Bazley against Temple for (K⁻, π⁻, ¹¹B)

With rounded mass ratios and Coulomb forces alone, (K⁻, π⁻, ¹¹B) has masses 7/2, 1 and 73 and charges −1, −1 and 5. In the 3D continuum (ħ = 1),
H = p₁²/7 + p₂²/2 + p₃²/146 + 1/r₁₂ − 5/r₁₃ − 5/r₂₃.
E is the bottom of the spectrum at zero total momentum.

Final and intermediate bounds are rounded outwards (lower ones down, upper ones up), with the masses around a fixed centre rounded up. Gaps come from the printed bounds.

1. Bazley's projection. Since p₃² = (p₁ + p₂)² = 2p₁²/3 − 2p₂² + 3((1/3)p₁ + p₂)², the kinetic energy is at least that of masses 3.40 and 1.03 around a fixed centre. Without 1/r₁₂ the ground state is exp(−17r₁₃ − 5.15r₂₃), at −85/2 − 103/8 = −443/8, and the next level is 309/32 higher. That alone gives E ≥ −55.375. The bare ground state has ⟨r₁₂⟩ = 3/34 + 3/10.3 − (3·17² + 7·17·5.15 + 3·5.15²)/(2·22.15³) ≤ 0.3078, so by Cauchy–Schwarz 1/r₁₂ is at least 1/0.3078 times its projector. That lifts this one state and leaves the next level where it is.
E ≥ −443/8 + min(1/0.3078, 309/32) ≥ −52.127. It also shows that H's second level is at least −45.719.

2. Unscreened exponents. For ψ = exp(−16.7r₁₃ − 4.93r₂₃),
Hψ/ψ = −276300541/5110000 + 1/(5110r₁₃) − 9/(3650r₂₃) + 1/r₁₂ − (82331/73000)·cos θ, with θ the angle at 3.
1/r₁₃ has mean and standard deviation 16.7, and 1/r₂₃ has 4.93; cos θ has mean 0 and variance 1/3. These are independent. Particle 2's cloud has the potential 1/r − (4.93 + 1/r)e^(−9.86r), and ⟨1/r₁₂²⟩ = ∫k dk/((1 + k²/1115.56)(1 + k²/97.2196))².
⟨1/r₁₂⟩ = 16.7·4.93·(16.7² + 3·16.7·4.93 + 4.93²)/21.63³ ≈ 4.476152
⟨1/r₁₂²⟩ = 2·82.331²·303.1949/254.5851² − 8·82.331⁴·ln(16.7/4.93)/254.5851³ ≈ 36.23929, so Var(1/r₁₂) ≈ 16.203
⟨1/(r₁₂r₁₃)⟩ = 16.7²·4.93·26.56/21.63² ≈ 78.05395, so their covariance is about 3.3022
⟨1/(r₁₂r₂₃)⟩ = 4.93²·16.7·38.33/21.63² ≈ 33.25340, so their covariance is about 11.186
⟨cos θ/r₁₂⟩ = 82.331²/21.63³ ≈ 0.66982
H's mean is −276300541/5110000 + (1/5110)·16.7 − (9/3650)·4.93 + 4.476152, between −49.604 and −49.603, so E ≤ −49.603. Its variance, about ((1/5110)·16.7)² + ((9/3650)·4.93)² + (82331/73000)²/3 + 16.203 + (1/2555)·3.3022 − (9/1825)·11.186 − (82331/36500)·0.66982, is at most 15.07.
Temple's inequality, mean − variance/(second level − mean), gives E ≥ −49.604 − 15.07/(49.603 − 45.719) ≥ −53.485.

3. Screened exponents. For ψ = exp(−16.6r₁₃ − 4r₂₃),
Hψ/ψ = −1261217/25550 − 76/(2555r₁₃) − 69/(73r₂₃) + 1/r₁₂ − (332/365)·cos θ.
1/r₁₃ has mean and standard deviation 16.6, and 1/r₂₃ has 4.
⟨1/r₁₂⟩ = 16.6·4·(16.6² + 3·16.6·4 + 4²)/20.6³ ≈ 3.727654
⟨1/r₁₂²⟩ = 2·66.4²·291.56/259.56² − 8·66.4⁴·ln(16.6/4)/259.56³ ≈ 25.50517, so Var(1/r₁₂) ≈ 11.610
⟨1/(r₁₂r₁₃)⟩ = 16.6²·4·24.6/20.6² ≈ 63.89647, so their covariance is about 2.0174
⟨1/(r₁₂r₂₃)⟩ = 4²·16.6·37.2/20.6² ≈ 23.28287, so their covariance is about 8.3723
⟨cos θ/r₁₂⟩ = 66.4²/20.6³ ≈ 0.50435
H's mean is −1261217/25550 − (76/2555)·16.6 − (69/73)·4 + 3.727654, between −49.910 and −49.909, so E ≤ −49.909. Its variance, about ((76/2555)·16.6)² + ((69/73)·4)² + (332/365)²/3 + 11.610 − (152/2555)·2.0174 − (138/73)·8.3723 − (664/365)·0.50435, is at most 9.560.
Temple's inequality gives E ≥ −49.910 − 9.560/(49.909 − 45.719) ≥ −52.192.

4. Retuned exponents, aimed at Temple's bound. For ψ = exp(−16.7r₁₃ − 4.35r₂₃),
Hψ/ψ = −2098881/40880 + 1/(5110r₁₃) − 431/(730r₂₃) + 1/r₁₂ − (14529/14600)·cos θ.
1/r₁₃ has mean and standard deviation 16.7, and 1/r₂₃ has 4.35.
⟨1/r₁₂⟩ = 16.7·4.35·(16.7² + 3·16.7·4.35 + 4.35²)/21.05³ ≈ 4.016859
⟨1/r₁₂²⟩ = 2·72.645²·297.8125/259.9675² − 8·72.645⁴·ln(16.7/4.35)/259.9675³ ≈ 29.45101, so Var(1/r₁₂) ≈ 13.316
⟨1/(r₁₂r₁₃)⟩ = 16.7²·4.35·25.4/21.05² ≈ 69.54273, so their covariance is about 2.4612
⟨1/(r₁₂r₂₃)⟩ = 4.35²·16.7·37.75/21.05² ≈ 26.92203, so their covariance is about 9.4487
⟨cos θ/r₁₂⟩ = 72.645²/21.05³ ≈ 0.56579
H's mean is −2098881/40880 + (1/5110)·16.7 − (431/730)·4.35 + 4.016859, between −49.891 and −49.890, so E ≤ −49.890. Its variance, about ((1/5110)·16.7)² + ((431/730)·4.35)² + (14529/14600)²/3 + 13.316 + (1/2555)·2.4612 − (431/365)·9.4487 − (14529/7300)·0.56579, is at most 7.960.
Temple's inequality gives E ≥ −49.891 − 7.960/(49.890 − 45.719) ≥ −51.800.

Result: −51.800 ≤ E ≤ −49.909. Relative to the trial state's total binding, 49.909, the gaps are 11.0% (no repulsion), 4.4% (Bazley), 7.2% (Temple, unscreened exponents), 4.6% (Temple, screened exponents) and 3.8% (Temple, retuned exponents). A large basis gives −49.938 (uncertified), 1.862 above the lower bound and 0.029 below the upper. By Eckart's inequality, the ground state's weight in exp(−16.6r₁₃ − 4r₂₃) is at least (49.909 − 45.719)/(51.800 − 45.719) ≥ 0.68.